What the relaxed density matrices get wrong

Example 1: the molecule C₃H₃BN₂ (SMILES B=NC1=NC=C1), in the valence orbitals of 6-31G

The molecule C₃H₃BN₂ (SMILES B=NC1=NC=C1, with its heavy atoms numbered from the left). Its nuclei are fixed at these points, in Å:
B 0.082 −2.626 0
N2 −0.018 −1.376 0
C3 −0.082 −0.065 0
N4 −1.071 0.769 0
C5 −0.045 1.872 0
C6 0.994 1.044 0
H7 0.181 −3.759 0
H8 −0.235 2.926 0
H9 2.064 1.109 0
We keep 28 electrons in 27 localized RHF/6-31G valence orbitals, freeze 12 core electrons and leave out everything beyond the span of the intrinsic atomic orbitals (built on a minimal ANO-RCC basis). Filled in Hartree–Fock: 1 = σ(B–N2), 2 = πz(B–N2), 3 = π(B–N2), 4 = σ(B–H7), 5 = σ(N2–C3), 6 = σ(C3–N4), 7 = πz(C3–N4), 8 = σ(C3–C6), 9 = sp(N4), 10 = σ(N4–C5), 11 = σ(C5–C6), 12 = πz(C5–C6), 13 = σ(C5–H8), 14 = σ(C6–H9). Empty: 15 = σ*(B–N2), 16 = πz*(B–N2), 17 = π*(B–N2), 18 = σ*(B–H7), 19 = σ*(N2–C3), 20 = σ*(C3–N4), 21 = πz*(C3–N4), 22 = σ*(C3–C6), 23 = σ*(N4–C5), 24 = σ*(C5–C6), 25 = πz*(C5–C6), 26 = σ*(C5–H8), 27 = σ*(C6–H9).

H is the Hamiltonian in these orbitals, defined by its integrals rounded to doubles, and E₀ is its lowest singlet energy, in this finite basis and not the continuum. Energies are in millihartree, measured from the Hartree–Fock energy, rounded to −248.67670 hartree. Hartree–Fock means the solution that our iterations reach, which need not be the lowest. Bounds are proved, rounding errors included, and other numbers are only computed. The bounds are rounded outwards, and the windows between them come from the printed numbers. A solve can stop short of its optimum, usually by under 0.1 millihartree, so two solves of the same program can differ slightly.

A lower bound L comes from a semidefinite program that writes H − L as a sum of squares, plus terms that vanish at this electron number and spin. The P, Q and G conditions supply the squares O†O in which O is a sum of terms a_p a_q (P), of terms a†_p a†_q (Q), or of terms a†_p a_q and a constant (G). The T2′ condition supplies (C + u)†(C + u) + (C + v)(C + v)†, whose three-body parts cancel. Here C is a sum of cubic terms a†_p a_q a_r, and u and v are sums of single annihilators. The T1 condition supplies C†C + CC† with C a sum of terms a_p a_q a_r. For a singlet, T1 and T2′ each split by the spin of C, into a doublet and a quartet part. The quartet part of T2′ has no u or v, so it is plain T2. The dual program minimizes the energy over one- and two-electron density matrices that give the vanishing terms a zero mean and no allowed square a negative one. No real state need have these relaxed density matrices. A square's mean is a quadratic form in its coefficients, so each condition says that this form's matrix has no negative eigenvalue. To write it, we normal-order the terms with respect to Hartree–Fock, and count distinct products of spin-orbital operators as orthonormal.

An upper bound comes from a trial state, for which we try two or more choices of orbitals and starting point, suggested by a rough solve with the whole T2′ doublet, and keep the most promising. Apart from the bound, we compute the state's second-order perturbation correction, from a random sample of its terms if there are too many to sum. After the rough solve, each solve starts near the trial state's density matrices or from an earlier solution, so a relaxed value that hardly affects the lower bound can stay too close to the trial state's.

A selected-CI trial state of about 2 million determinants in localized orbitals gives E₀ ≤ −393.9, and second-order perturbation theory would lower its energy by 3.6. In the tables of lower bounds, each row adds its own conditions to P, Q and G. T2′ there means its doublet part. Some rows restrict the index triples pqr of C, but not u and v. Occupied means filled in Hartree–Fock. Before the bound comes the lowest eigenvalue of the added matrix at the relaxed density matrices of P, Q and G, in thousandths. A negative eigenvalue is a violation, and any above −0.05 is shown as 0.
conditions | T2′ triples | lowest eigenvalue | E₀ ≥ | window
(a) P, Q and G alone | 0 | – | −553.9 | 160.0
(b) T1 | – | −17.8 | −487.3 | 93.4
(c) T2′ with q and r occupied | 5292 | −39.6 | −487.3 | 93.4
(d) T2′ with q or r occupied | 15120 | −58.5 | −422.0 | 28.1
(e) T2′ in full | 19683 | −68.9 | −403.9 | 10.0

To see how each relaxation gets below the truth, we compare its density matrices with the trial state's, which are themselves only approximate. Write H as its Hartree–Fock energy plus the Fock operator and the repulsion, both normal-ordered with respect to Hartree–Fock. The class (pq|rs) holds the repulsion's terms that move one electron from q to p and another from s to r, and their adjoints, where f is a filled spin orbital and e an empty one. These are their means.
part of H | trial state | (a) | (b) | (c) | (d) | (e)
Fock operator | 508.0 | 784.2 | 707.9 | 753.5 | 604.3 | 555.2
(fe|fe), double excitations | −749.2 | −1059.9 | −933.4 | −903.1 | −805.0 | −774.4
(fe|ef), exchange between a hole and a particle | 172.0 | 292.7 | 244.6 | 262.4 | 194.4 | 181.6
(ff|ee), attraction between a hole and a particle | −627.6 | −2056.8 | −1592.3 | −1778.1 | −836.0 | −698.7
(ff|ff), scattering of two holes | 173.4 | 792.1 | 585.0 | 658.9 | 244.3 | 193.0
(ee|ee), scattering of two particles | 166.8 | 775.6 | 575.5 | 663.3 | 228.3 | 186.1
(ff|fe), a hole making a particle–hole pair | −23.7 | −52.8 | −46.7 | −50.8 | −33.2 | −27.9
(ee|fe), a particle making a particle–hole pair | −13.5 | −28.8 | −27.9 | −93.4 | −19.1 | −18.7
total, before rounding | −394.0 | −553.7 | −487.3 | −487.3 | −422.0 | −403.8

The Fock operator charges for moving electrons. These are the changes in occupation from Hartree–Fock, in thousandths, for some of the orbitals.
orbital | trial state | (a) | (b) | (c) | (d) | (e)
1 σ(B–N2) | −17 | −25 | −23 | −20 | −19 | −19
2 πz(B–N2) | −52 | −82 | −75 | −77 | −63 | −59
3 π(B–N2) | −53 | −76 | −73 | −70 | −61 | −58
4 σ(B–H7) | −22 | −35 | −32 | −32 | −26 | −24
5 σ(N2–C3) | −19 | −31 | −27 | −24 | −20 | −21
6 σ(C3–N4) | −23 | −35 | −32 | −28 | −24 | −25
7 πz(C3–N4) | −113 | −181 | −165 | −226 | −164 | −127
8 σ(C3–C6) | −34 | −56 | −54 | −50 | −38 | −38
9 sp(N4) | −9 | −39 | −30 | −31 | −14 | −12
10 σ(N4–C5) | −37 | −57 | −52 | −50 | −41 | −41
11 σ(C5–C6) | −21 | −34 | −32 | −25 | −23 | −23
12 πz(C5–C6) | −108 | −173 | −157 | −209 | −152 | −120
13 σ(C5–H8) | −21 | −34 | −31 | −27 | −23 | −23
15 σ*(B–N2) | 19 | 27 | 27 | 28 | 23 | 21
16 πz*(B–N2) | 64 | 126 | 111 | 115 | 86 | 74
17 π*(B–N2) | 54 | 79 | 77 | 83 | 65 | 59
18 σ*(B–H7) | 17 | 27 | 22 | 26 | 21 | 18
19 σ*(N2–C3) | 21 | 34 | 33 | 37 | 28 | 24
20 σ*(C3–N4) | 25 | 36 | 35 | 37 | 30 | 27
21 πz*(C3–N4) | 106 | 179 | 159 | 177 | 135 | 118
22 σ*(C3–C6) | 33 | 53 | 50 | 59 | 44 | 37
23 σ*(N4–C5) | 40 | 58 | 59 | 66 | 50 | 44
24 σ*(C5–C6) | 21 | 32 | 28 | 32 | 25 | 23
25 πz*(C5–C6) | 109 | 175 | 157 | 172 | 133 | 119
26 σ*(C5–H8) | 21 | 32 | 27 | 31 | 25 | 22
27 σ*(C6–H9) | 21 | 34 | 29 | 33 | 26 | 23

Next we sort the amplitudes ⟨a†_a↑ a†_b↓ a_j↓ a_i↑⟩ of the double excitations by their size in the trial state. The entries are the sums of their squares, in thousandths.
size (leaving out those under 0.0003) | number | trial state | (a) | (b) | (c) | (d) | (e)
over 0.03 | 27 | 152 | 204 | 181 | 182 | 160 | 157
0.01 to 0.03 | 141 | 43.2 | 113 | 85.2 | 73.7 | 56.3 | 49.1
0.003 to 0.01 | 628 | 17.9 | 107 | 58.1 | 49.3 | 27.9 | 21.7
0.001 to 0.003 | 1416 | 4.48 | 52.7 | 26.6 | 15.4 | 8.85 | 6.06
0.0003 to 0.001 | 2949 | 1.07 | 32.7 | 13.1 | 6.15 | 2.80 | 1.70

Last, in each class, some of the single means that P, Q and G get most wrong. Each is of a†_p↑ a†_r↓ a_s↓ a_q↑, normal-ordered and in thousandths, and comes after its coefficient (pq|rs) in H.

Double excitations:
p,q,r,s | (pq|rs) | trial state | (a) | (b) | (c) | (d) | (e)
2,21,2,21: πz(B–N2), πz*(C3–N4), πz(B–N2), πz*(C3–N4) | 45 | −20.5 | −58.6 | −41.2 | −49.0 | −28.3 | −23.0
4,16,4,16: σ(B–H7), πz*(B–N2), σ(B–H7), πz*(B–N2) | 39 | −22.8 | −48.8 | −34.9 | −45.1 | −27.4 | −24.0
4,17,4,17: σ(B–H7), π*(B–N2), σ(B–H7), π*(B–N2) | 38 | −22.2 | −51.5 | −36.7 | −45.8 | −26.9 | −23.7
7,25,12,16: πz(C3–N4), πz*(C5–C6), πz(C5–C6), πz*(B–N2) | 0 | 9.3 | 37.2 | 30.3 | 20.3 | 15.7 | 12.6
9,20,9,23: sp(N4), σ*(C3–N4), sp(N4), σ*(N4–C5) | 25 | −13.6 | −39.0 | −29.9 | −19.7 | −17.1 | −14.5
13,23,13,24: σ(C5–H8), σ*(N4–C5), σ(C5–H8), σ*(C5–C6) | 18 | −6.8 | −32.2 | −13.9 | −15.3 | −10.2 | −7.4

Exchange between a hole and a particle:
p,q,r,s | (pq|rs) | trial state | (a) | (b) | (c) | (d) | (e)
2,21,21,2: πz(B–N2), πz*(C3–N4), πz*(C3–N4), πz(B–N2) | 45 | 3.0 | 12.5 | 8.2 | 11.8 | 4.8 | 3.9
2,21,22,3: πz(B–N2), πz*(C3–N4), σ*(C3–C6), π(B–N2) | 17 | 1.1 | 8.0 | 5.0 | 8.4 | 1.9 | 1.4
7,21,25,12: πz(C3–N4), πz*(C3–N4), πz*(C5–C6), πz(C5–C6) | −30 | −6.0 | −16.8 | −13.4 | −12.6 | −7.6 | −6.3
12,16,16,12: πz(C5–C6), πz*(B–N2), πz*(B–N2), πz(C5–C6) | 0 | 0.6 | 8.5 | 7.0 | 3.6 | 2.6 | 1.2

Attraction between a hole and a particle:
p,q,r,s | (pq|rs) | trial state | (a) | (b) | (c) | (d) | (e)
7,7,16,16: πz(C3–N4), πz(C3–N4), πz*(B–N2), πz*(B–N2) | 192 | −6.0 | −20.7 | −16.7 | −19.7 | −10.1 | −7.3
7,7,21,21: πz(C3–N4), πz(C3–N4), πz*(C3–N4), πz*(C3–N4) | 473 | −32.2 | −53.3 | −48.0 | −54.5 | −40.6 | −35.4
7,12,25,21: πz(C3–N4), πz(C5–C6), πz*(C5–C6), πz*(C3–N4) | −3 | −9.2 | −25.9 | −23.8 | −21.0 | −15.7 | −11.9
12,12,25,25: πz(C5–C6), πz(C5–C6), πz*(C5–C6), πz*(C5–C6) | 464 | −40.1 | −59.1 | −54.5 | −61.3 | −48.3 | −43.3

Scattering of two holes:
p,q,r,s | (pq|rs) | trial state | (a) | (b) | (c) | (d) | (e)
2,2,7,7: πz(B–N2), πz(B–N2), πz(C3–N4), πz(C3–N4) | 247 | 2.7 | 15.2 | 11.9 | 14.8 | 6.2 | 3.6
7,7,7,7: πz(C3–N4), πz(C3–N4), πz(C3–N4), πz(C3–N4) | 508 | 33.1 | 49.0 | 44.7 | 50.9 | 40.9 | 35.3

Scattering of two particles:
p,q,r,s | (pq|rs) | trial state | (a) | (b) | (c) | (d) | (e)
16,16,21,21: πz*(B–N2), πz*(B–N2), πz*(C3–N4), πz*(C3–N4) | 233 | 5.3 | 23.6 | 20.0 | 19.8 | 8.8 | 6.7
21,21,21,21: πz*(C3–N4), πz*(C3–N4), πz*(C3–N4), πz*(C3–N4) | 519 | 28.9 | 45.8 | 44.8 | 42.3 | 31.7 | 30.6

A hole making a particle–hole pair:
p,q,r,s | (pq|rs) | trial state | (a) | (b) | (c) | (d) | (e)
2,21,7,12: πz(B–N2), πz*(C3–N4), πz(C3–N4), πz(C5–C6) | 2 | 0.5 | 5.9 | 4.8 | 7.0 | 2.7 | 1.0
7,12,7,21: πz(C3–N4), πz(C5–C6), πz(C3–N4), πz*(C3–N4) | 7 | −6.5 | −12.7 | −10.5 | −13.9 | −9.8 | −7.9
7,25,12,7: πz(C3–N4), πz*(C5–C6), πz(C5–C6), πz(C3–N4) | 0 | 3.2 | 11.2 | 8.1 | 12.4 | 7.2 | 4.6

A particle making a particle–hole pair:
p,q,r,s | (pq|rs) | trial state | (a) | (b) | (c) | (d) | (e)
7,21,16,21: πz(C3–N4), πz*(C3–N4), πz*(B–N2), πz*(C3–N4) | 21 | 6.3 | 13.1 | 11.3 | 9.3 | 8.0 | 7.5
7,25,25,21: πz(C3–N4), πz*(C5–C6), πz*(C5–C6), πz*(C3–N4) | −2 | −1.5 | −9.7 | −4.3 | −7.8 | −3.0 | −2.3
12,21,21,25: πz(C5–C6), πz*(C3–N4), πz*(C3–N4), πz*(C5–C6) | −1 | −2.5 | −11.0 | −6.3 | −10.2 | −4.0 | −3.5

With P, Q and G alone, 9 of the 21 errors here that have a nonzero coefficient lower the energy. Over whole classes, that relaxation's errors are 276.2 in the Fock operator, −310.7 in the double excitations, 120.7 in the exchange, −1429.2 + 618.7 + 608.8 = −201.7 in the attraction and scattering together, and −29.1 − 15.3 = −44.4 in the last two classes.

Example 2: the molecule C₃H₃BO (SMILES B=COC#C), in the valence orbitals of 6-31G

The definitions and methods carry over from above, with every symbol now referring to this example.

The molecule C₃H₃BO (SMILES B=COC#C, with its heavy atoms numbered from the left). Its nuclei are fixed at these points, in Å:
B −1.017 −1.716 0
C2 0.309 −1.292 0
O 0.924 −0.042 0
C4 0.164 1.007 0
C5 −0.518 1.993 0
H6 −2.07 −2.163 0
H7 1.091 −2.052 0
H8 −1.064 2.884 0
We keep 24 electrons in 23 localized RHF/6-31G valence orbitals, freeze 10 core electrons and leave out everything beyond the span of the intrinsic atomic orbitals (built on a minimal ANO-RCC basis). Filled in Hartree–Fock: 1 = σ(B–C2), 2 = πz(B–C2), 3 = σ(B–H6), 4 = σ(C2–O), 5 = σ(C2–H7), 6 = sp(O), 7 = pz(O), 8 = σ(O–C4), 9 = σ(C4–C5), 10 = π(C4–C5), 11 = πz(C4–C5), 12 = σ(C5–H8). Empty: 13 = p(B), 14 = σ*(B–C2), 15 = πz*(B–C2), 16 = σ*(B–H6), 17 = σ*(C2–O), 18 = σ*(C2–H7), 19 = σ*(O–C4), 20 = σ*(C4–C5), 21 = π*(C4–C5), 22 = πz*(C4–C5), 23 = σ*(C5–H8).

Energies are in millihartree, measured from the Hartree–Fock energy, rounded to −214.61174 hartree.

We use the doublet part of T2′, in which C has spin ½ and is a sum of terms E_pq a_r, where E_pq = a†_p↑ a_q↑ + a†_p↓ a_q↓.

A selected-CI trial state of about 2 million determinants in localized orbitals gives E₀ ≤ −298.7, and second-order perturbation theory would lower its energy by 0.62.
conditions | T2′ triples | lowest eigenvalue | E₀ ≥ | window
(a) P, Q and G alone | 0 | – | −396.0 | 97.3
(b) T2′ with at least two indices occupied | 6480 | −44.5 | −332.8 | 34.1
(c) T2′ with p occupied | 6348 | −37.5 | −336.7 | 38.0
(d) T2′ in full | 12167 | −63.2 | −303.0 | 4.3

part of H | trial state | (a) | (b) | (c) | (d)
Fock operator | 383.0 | 570.6 | 498.7 | 496.3 | 401.5
(fe|fe), double excitations | −583.6 | −777.1 | −647.8 | −658.6 | −594.2
(fe|ef), exchange between a hole and a particle | 125.7 | 197.8 | 158.4 | 159.2 | 129.0
(ff|ee), attraction between a hole and a particle | −452.2 | −1383.6 | −751.8 | −775.8 | −475.4
(ff|ff), scattering of two holes | 122.5 | 522.7 | 230.5 | 243.9 | 127.7
(ee|ee), scattering of two particles | 119.8 | 520.1 | 230.0 | 244.1 | 125.1
(ff|fe), a hole making a particle–hole pair | −10.3 | −26.0 | −20.6 | −18.6 | −11.5
(ee|fe), a particle making a particle–hole pair | −3.6 | −20.4 | −30.1 | −27.1 | −5.2
total, before rounding | −298.8 | −395.9 | −332.7 | −336.6 | −302.9

These are the changes in occupation from Hartree–Fock, in thousandths, for some of the orbitals.
orbital | trial state | (a) | (b) | (c) | (d)
1 σ(B–C2) | −23 | −36 | −27 | −35 | −25
2 πz(B–C2) | −76 | −121 | −134 | −112 | −78
3 σ(B–H6) | −23 | −36 | −30 | −33 | −24
4 σ(C2–O) | −27 | −38 | −31 | −35 | −28
5 σ(C2–H7) | −26 | −38 | −31 | −37 | −28
6 sp(O) | −9 | −23 | −14 | −16 | −10
7 pz(O) | −16 | −50 | −40 | −33 | −18
8 σ(O–C4) | −22 | −31 | −25 | −28 | −23
9 σ(C4–C5) | −18 | −24 | −18 | −22 | −19
10 π(C4–C5) | −65 | −93 | −84 | −86 | −68
11 πz(C4–C5) | −62 | −93 | −89 | −85 | −65
12 σ(C5–H8) | −20 | −28 | −23 | −27 | −21
13 p(B) | 13 | 104 | 58 | 115 | 17
14 σ*(B–C2) | 19 | 29 | 26 | 23 | 20
15 πz*(B–C2) | 81 | 101 | 101 | 87 | 84
16 σ*(B–H6) | 18 | 29 | 24 | 22 | 19
17 σ*(C2–O) | 30 | 55 | 48 | 47 | 32
18 σ*(C2–H7) | 22 | 36 | 31 | 27 | 23
19 σ*(O–C4) | 28 | 43 | 40 | 35 | 30
20 σ*(C4–C5) | 16 | 21 | 20 | 18 | 17
21 π*(C4–C5) | 68 | 83 | 85 | 75 | 71
23 σ*(C5–H8) | 20 | 29 | 25 | 22 | 20

Next we sort the amplitudes ⟨a†_a↑ a†_b↓ a_j↓ a_i↑⟩ of the double excitations by their size in the trial state.
size (leaving out those under 0.0003) | number | trial state | (a) | (b) | (c) | (d)
over 0.03 | 21 | 118 | 151 | 128 | 131 | 120
0.01 to 0.03 | 117 | 31.6 | 86.0 | 48.0 | 49.9 | 33.5
0.003 to 0.01 | 416 | 12.8 | 59.8 | 23.2 | 24.6 | 14.1
0.001 to 0.003 | 841 | 2.65 | 32.3 | 6.15 | 7.01 | 3.19
0.0003 to 0.001 | 1777 | 0.62 | 21 | 2.3 | 2.9 | 0.85

Last, in each class, some of the single means that P, Q and G get most wrong.

Double excitations:
p,q,r,s | (pq|rs) | trial state | (a) | (b) | (c) | (d)
1,13,3,13: σ(B–C2), p(B), σ(B–H6), p(B) | 23 | −23.7 | −53.1 | −36.4 | −26.6 | −24.4
2,15,5,13: πz(B–C2), πz*(B–C2), σ(C2–H7), p(B) | −28 | 22.6 | 45.3 | 35.7 | 29.1 | 23.8
2,21,11,13: πz(B–C2), π*(C4–C5), πz(C4–C5), p(B) | 0 | 0.1 | 23.5 | 0.0 | 1.2 | 0.2
3,15,3,15: σ(B–H6), πz*(B–C2), σ(B–H6), πz*(B–C2) | 29 | −14.8 | −41.9 | −26.0 | −25.8 | −15.4
9,19,9,23: σ(C4–C5), σ*(O–C4), σ(C4–C5), σ*(C5–H8) | −7 | 1.3 | 32.4 | 4.8 | 5.5 | 1.5
12,21,12,21: σ(C5–H8), π*(C4–C5), σ(C5–H8), π*(C4–C5) | 35 | −15.4 | −41.2 | −24.4 | −28.1 | −16.0
12,22,12,22: σ(C5–H8), πz*(C4–C5), σ(C5–H8), πz*(C4–C5) | 32 | −13.9 | −37.0 | −22.3 | −25.5 | −14.5

Exchange between a hole and a particle:
p,q,r,s | (pq|rs) | trial state | (a) | (b) | (c) | (d)
11,13,13,11: πz(C4–C5), p(B), p(B), πz(C4–C5) | 0 | 0.0 | 10.6 | 1.8 | 4.7 | 0.1
11,17,13,11: πz(C4–C5), σ*(C2–O), p(B), πz(C4–C5) | 0 | 0.0 | 7.4 | 0.6 | 1.5 | 0.0

Attraction between a hole and a particle:
p,q,r,s | (pq|rs) | trial state | (a) | (b) | (c) | (d)
2,2,13,13: πz(B–C2), πz(B–C2), p(B), p(B) | 357 | −1.2 | −17.4 | −13.1 | −14.8 | −1.7
3,3,21,21: σ(B–H6), σ(B–H6), π*(C4–C5), π*(C4–C5) | 137 | −0.4 | −12.4 | −1.6 | −1.1 | −0.4
10,10,13,13: π(C4–C5), π(C4–C5), p(B), p(B) | 164 | −0.2 | −18.4 | −5.2 | −5.1 | −0.4
11,11,13,13: πz(C4–C5), πz(C4–C5), p(B), p(B) | 156 | −0.2 | −14.6 | −4.2 | −2.9 | −0.3

Scattering of two holes:
p,q,r,s | (pq|rs) | trial state | (a) | (b) | (c) | (d)
2,2,10,10: πz(B–C2), πz(B–C2), π(C4–C5), π(C4–C5) | 173 | 1.3 | 13.5 | 7.2 | 5.8 | 1.5
2,2,11,11: πz(B–C2), πz(B–C2), πz(C4–C5), πz(C4–C5) | 167 | 1.2 | 13.1 | 10.2 | 6.7 | 1.4
3,3,10,10: σ(B–H6), σ(B–H6), π(C4–C5), π(C4–C5) | 139 | 0.4 | 11.6 | 2.3 | 1.8 | 0.4

Scattering of two particles:
p,q,r,s | (pq|rs) | trial state | (a) | (b) | (c) | (d)
13,13,21,21: p(B), p(B), π*(C4–C5), π*(C4–C5) | 163 | 0.3 | 23.8 | 5.0 | 5.1 | 0.4
13,13,22,22: p(B), p(B), πz*(C4–C5), πz*(C4–C5) | 161 | 0.3 | 19.4 | 6.9 | 6.3 | 0.4
17,17,22,22: σ*(C2–O), σ*(C2–O), πz*(C4–C5), πz*(C4–C5) | 259 | 1.0 | 13.0 | 3.5 | 3.3 | 1.3

A hole making a particle–hole pair:
p,q,r,s | (pq|rs) | trial state | (a) | (b) | (c) | (d)
2,11,10,13: πz(B–C2), πz(C4–C5), π(C4–C5), p(B) | 0 | 0.0 | 4.1 | 2.5 | 0.2 | 0.0
2,7,15,11: πz(B–C2), pz(O), πz*(B–C2), πz(C4–C5) | 0 | 0.0 | −5.3 | −0.5 | −0.2 | 0.0

A particle making a particle–hole pair:
p,q,r,s | (pq|rs) | trial state | (a) | (b) | (c) | (d)
1,13,13,14: σ(B–C2), p(B), p(B), σ*(B–C2) | 32 | −0.1 | −4.9 | −2.9 | −6.3 | −0.1
2,15,13,13: πz(B–C2), πz*(B–C2), p(B), p(B) | 66 | −0.7 | −8.8 | −6.4 | −10.5 | −1.1
3,13,13,14: σ(B–H6), p(B), p(B), σ*(B–C2) | 22 | −0.1 | −5.6 | −2.1 | −4.4 | −0.1

With P, Q and G alone, 13 of the 19 errors here that have a nonzero coefficient lower the energy. Over whole classes, that relaxation's errors are 187.6 in the Fock operator, −193.5 in the double excitations, 72.1 in the exchange, −931.4 + 400.2 + 400.3 = −130.9 in the attraction and scattering together, and −15.7 − 16.8 = −32.5 in the last two classes.